Error bounds on the kinetic energy of 1,3,2-diazaborole

1,3,2-Diazaborole, C₂H₅BN₂, is the planar ring NH–BH–NH–CH–CH, numbered 1 to 5 in that order. The ring atoms lie on a circle in the yz plane, with z pointing from its centre to B2 and numbers increasing from +z towards +y, and outside bonds are radial. Its bonds, and their symmetric copies, are N1–B2 = 1.43, N3–C4 = 1.39, C4–C5 = 1.37, N–H = 1.01, B–H = 1.19 and C–H = 1.09 Å. Ĥ is the Coulomb Hamiltonian of 6 π electrons (30 more are frozen) in 5 orbitals: π₁² π₂² π₃² of Hartree–Fock (RHF) in cc-pVDZ, and the 2 virtual π combinations closest to the STO-3G space. Its rounded integrals define a finite-basis problem, not the continuum one. Energies are in mEh, with totals counted from E(RHF) = −212.302 Eh. The Fock levels are π₁ −546 (27% each on N1 and N3), π₂ −410 (44% each on N1 and N3), π₃ −278 (32% each on C4 and C5), π₄ 328 (44% each on C4 and C5) and π₅ 345 (74% on B2). Percentages are uncertified weights of orbitals on atoms and, below, of vectors in excitations i → a of the RHF determinant (only the largest are listed).

ψ is the lowest of 28 ¹A₁ states (in C₂v), and A is the kinetic energy, ½Σp² over the 6 active electrons (in Eh). Operators are projected on these states. Atomic orbitals are the valence STO-3G functions, projected on the active orbitals and Löwdin-orthogonalized. Enclose ⟨A⟩ in ψ from the means E, a and standard deviations σ, Δ of Ĥ, A in trial states φ: the normalized Møller–Plesset wavefunctions through a given order. A sharp floor under the second level may be used. Bounds are rounded outwards. Widths are taken from the printed bounds; other table entries, intermediate steps and diagnostics use unrounded values.

As an exception, ratios quoted in the text come from the printed numbers. Bounds on sin θ and the margin after ± are rounded up, and the worst-case cos θ down.

The one-electron matrix of A has the rounded eigenvalues 0.89, 1.038, 1.447, 2.299, 2.364. Filling the unrounded ones from either end with 3 pairs gives A₋ = 6.74 ≤ A ≤ A₊ = 12.23. Shell by shell, RHF gives 2×1.148 (π₁) + 2×1.548 (π₂) + 2×1.202 (π₃) ≈ 7.80. The determinant's Δ² = 2×0.491² (π₁ → π₅) + 2×0.411² (π₃ → π₅) + 2×0.288² (π₂ → π₄) ≈ 0.99², and its σ² = 177² is 32% π₃² → π₄², 13% π₂ π₃ → π₄ π₅ and 13% π₁ π₃ → π₄². The second ¹A₁ level (79% π₃ → π₅), rounded down, is β = 340. A verified Cholesky factorization of Ĥ − β plus a rank-one term proves that only ψ lies below it (this step needs the whole matrix, and is not timed below).

Write ψ = φ cos θ + χ sin θ, with χ ⊥ φ. Any admixture of levels above β adds to the spread of φ's energy, so (Temple, Eckart) tan θ ≤ σ/(β − E), which for order 1 is 67.38/(340 + 30.0): at worst, sin θ = 0.1792 and cos θ = 0.9838. If B ⪰ 0 has mean b in φ, Cauchy–Schwarz gives ⟨B⟩ ≥ ⟨ψ|B|φ⟩²/b ≥ (b cos θ − Δ sin θ)²/b for a positive bracket (Weinhold). Here a = 7.827 and Δ = 0.9820. For B = A − 6.74 the bracket is 1.087×0.9838 − 0.9820×0.1792 = 0.893, so ⟨A⟩ ≥ 6.74 + 0.893²/1.087 ≈ 7.47. For B = 12.23 − A the bracket is 4.403×0.9838 − 0.9820×0.1792 = 4.156, so ⟨A⟩ ≤ 12.23 − 4.156²/4.403 ≈ 8.31. Without Δ, the bound a ± (A₊ − A₋) sin θ = 7.827 ± 0.984 is 2.3 times as wide.

The same steps for each trial state, with the milliseconds taken to find it, give:
φ | dimension | ms | E | σ | a | Δ | sin θ ≤ | lower | upper
RHF | 1 | <0.1 | 0.0 | 177 | 7.797 | 0.992 | 0.463 | 6.95 | 9.51
order 1 | 16 | <0.1 | −30.0 | 67.4 | 7.827 | 0.982 | 0.180 | 7.47 | 8.31
order 2 | 28 | 0.1 | −34.6 | 27.5 | 7.828 | 0.993 | 0.0734 | 7.68 | 8.00
order 3 | 28 | 0.2 | −35.3 | 11.2 | 7.829 | 0.999 | 0.0299 | 7.76 | 7.90
order 4 | 28 | 0.2 | −35.5 | 4.56 | 7.830 | 1.00 | 0.0122 | 7.805 | 7.855
order 6 | 28 | 0.2 | −35.5 | 0.776 | 7.8294 | 1.00 | 0.00207 | 7.8252 | 7.8337
order 8 | 28 | 0.4 | −35.5 | 0.139 | 7.8292 | 1.00 | 0.000370 | 7.8285 | 7.8300

The RHF value, 7.79684, is first excluded by order 4, and order 8 proves that correlation in this space raises ⟨A⟩ by 0.0316 to 0.0332 Eh. The width at order 8 is 4.6% of 0.0324, the distance from RHF's 7.7968 to the uncertified true 7.8292.

Diagonalization (uncertified) gives E₀ = −35.49 and ⟨A⟩ = 7.82916, and locates the slack. For some of the trial states, the table compares the bound on sin θ that an exact E₀ would allow with the true value, and then shows what the error χ is made of and how much it changes ⟨A⟩:
φ | E − E₀ | Eckart's √((E − E₀)/(β − E₀)) | true sin θ | χ | unsigned cosine of χ and (A − a)φ | linear term, sin 2θ ⟨χ, Aφ⟩ | ⟨A⟩ − a
order 1 | 5.5 | 0.13 | 0.084 | 84% doubles | 0.076 | −0.012 | 0.0024
order 2 | 0.91 | 0.050 | 0.034 | 76% doubles | 0.026 | −0.0017 | 0.00069
order 3 | 0.14 | 0.020 | 0.014 | 67% doubles | 0.026 | −0.00070 | −0.00033
order 4 | 0.022 | 0.0077 | 0.0052 | 55% doubles | 0.059 | −0.00061 | −0.00056
order 6 | 0.00052 | 0.0012 | 0.00072 | 48% triples | 0.20 | −0.00029 | −0.00029

At order 2, the bound on sin θ is 2.2 times the truth: it allows for an error only 375 above E₀, while the root-mean-square excitation is 799. For order 2, (A − a)φ is 86% singles and χ mainly doubles, and taking the two as parallel overstates the linear term 38-fold.

With order 8's sin θ ≤ 0.000370, other observables are bounded too:
observable | range | RHF | a | Δ | lower | upper
π population of B2, the number of electrons in its atomic orbital | [0, 2] | 0.5264 | 0.56488 | 0.591 | 0.56444 | 0.56532
quadrupole moment Θ_xx, ½Σq(3x² − r²) over all charges q, about the centre of nuclear charge (in ea₀²) | [−6.43, −1.34] | −5.6863 | −5.6553 | 0.836 | −5.6559 | −5.6546